A particle in a polyomino of 13 squares

· · A B ·
· C D · ·
E F G H I
J K · · ·
L M · · ·

A to M are unit squares. Bound the lowest eigenvalue λ of the continuum −∇² in the lettered region, with ψ = 0 on its walls. How is the kinetic energy shared between the directions?

Bounds, including the ranges in percent, are rounded outwards (lower ones down, upper ones up). Gaps and those ranges come from the printed bounds.

Enlarging the region lowers λ, so the enclosing 5×5 box gives λ ≥ π²(1/25 + 1/25) ≥ 0.7895. Rounding it into a disc of the same area 13 also lowers it (Faber–Krahn), so λ ≥ 2.4048²π/13 ≥ 1.397. Along a wall-to-wall chord of length ℓ, the kinetic energy is at least π²/ℓ² per unit probability. Summed over the axis-parallel chords through a point, 1/ℓ² is 1/25 + 1/16 = 41/400 in F; 1/25 + 1/9 = 34/225 in E and G; 1/16 + 1/4 = 5/16 in C, K and M; 1/9 + 1/4 = 13/36 in A, D, J and L; 1/25 + 1 = 26/25 in H and I; 1/4 + 1 = 5/4 in B. So λ ≥ 41π²/400 ≥ 1.011.

The inscribed 2×3 rectangle EFJKLM gives λ ≤ 13π²/36 ≤ 3.565. A better trial state mixes the normalized ground states of three rectangles, each extended by zero: u₁ on EFJKLM (2×3, level 3.565), u₂ on CDFG (2×2, level 4.935) and u₃ on EFGHI (5×1, level 10.27). Where they overlap, (∫uᵢuⱼ, ∫∇uᵢ·∇uⱼ) is (0.0593, −0.353) for u₁u₂; (0.163, 0.244) for u₁u₃; (0.442, 1.27) for u₂u₃. These are rounded to the safe side, and ψ = 10u₁ + 4u₂ + u₃ has ∫ψ² ≥ 128.54 and ∫|∇ψ|² ≤ 432.53, so λ ≤ 3.365.

Hersch's method gives each shared edge its own number p, and adds p∫ψ² over that edge to the energy on one side and −p∫ψ² on the other, which changes nothing in total. Each square then separates into intervals with these Robin coefficients at their ends (∞ at walls), and λ is at least the lowest square's level. The table gives each interval's two coefficients and its ground state, with rounded constants and coordinates measured within the square, and adds up the exact levels, each rounded down.

square | x ends: ground state | y ends: ground state | level ≥
A | (∞, 2.6): sin(2.40x) | (−1.8, ∞): sinh(1.68(1−y)) | 5.744 − 2.819 = 2.925
B | (−2.6, ∞): sinh(2.57(1−x)) | (∞, ∞): sin(πy) | −6.604 + 9.869 = 3.265
C | (∞, 0): sin(πx/2) | (−0.9, ∞): sin(0.542(1−y)) | 2.467 + 0.294 = 2.761
D | (0, ∞): cos(πx/2) | (−0.5, 1.8): sin(0.527(1−y) + 0.28) | 2.467 + 0.277 = 2.744
E | (∞, −0.9): sin(0.542x) | (0, ∞): cos(πy/2) | 0.294 + 2.467 = 2.761
F | (0.9, 0.9): cos(1.25x − 0.62) | (0.5, 0.9): cos(1.11y − 0.42) | 1.559 + 1.225 = 2.784
G | (−0.9, 2.6): sinh(0.642(1−x) + 0.25) | (∞, 0.5): sin(1.84y) | −0.413 + 3.373 = 2.960
H | (−2.6, 2.6): exp(−2.6x) | (∞, ∞): sin(πy) | −6.760 + 9.869 = 3.109
I | (−2.6, ∞): sinh(2.57(1−x)) | (∞, ∞): sin(πy) | −6.604 + 9.869 = 3.265
J | (∞, −0.2): sin(1.43x) | (0.9, 0): cos(0.827(1−y)) | 2.050 + 0.684 = 2.734
K | (0.2, ∞): sin(1.69(1−x)) | (0.9, −0.5): sinh(0.210y + 0.24) | 2.851 − 0.045 = 2.806
L | (∞, 0): sin(πx/2) | (∞, −0.9): sin(0.542y) | 2.467 + 0.294 = 2.761
M | (0, ∞): cos(πx/2) | (∞, −0.9): sin(0.542y) | 2.467 + 0.294 = 2.761

Hence λ ≥ 2.734, set by J. Subdividing tightens this. Each row below uses the optimal p on its grid for the lower bound, and Rayleigh–Ritz with piecewise biquadratic functions for the upper one. Graded parts grow as 1:3:5:… from both ends.

parts per side | numbers p | functions | lower | upper | gap/upper | time
1 | 15 | 31 | 2.792 | 3.194 | 13% | 8 ms
2 equal | 82 | 165 | 2.970 | 3.162 | 6.1% | 20 ms
4 equal | 372 | 745 | 3.064 | 3.149 | 2.7% | 40 ms
8 equal | 1576 | 3153 | 3.108 | 3.144 | 1.1% | 0.1 s
8 graded | 1576 | 3153 | 3.120 | 3.141 | 0.67% | 0.1 s
16 graded | 6480 | 12961 | 3.1341 | 3.1399 | 0.18% | 0.7 s

The certificate's 2.734 closes 77% of the gap between Faber–Krahn's 1.397 and the upper bound 3.1399.

Let T be the ground state's kinetic energy along the x axis. Multiplying that term by t is the same as dividing lengths along the axis by √t, and the new level is at most 3.1399 + (t − 1)T.

t | lower | upper | hence
0.25 | 1.4912 | 1.4951 | T ≤ 2.20
0.64 | 2.3772 | 2.3839 | T ≤ 2.12
0.81 | 2.7394 | 2.7475 | T ≤ 2.11
1.21 | 3.545 | 3.557 | T ≥ 1.92
1.44 | 3.977 | 3.992 | T ≥ 1.90
4 | 7.461 | 7.494 | T ≥ 1.44

With 3.1341 ≤ λ ≤ 3.1399, T is 61% to 68% of λ along x (the best trial state has 64.6%).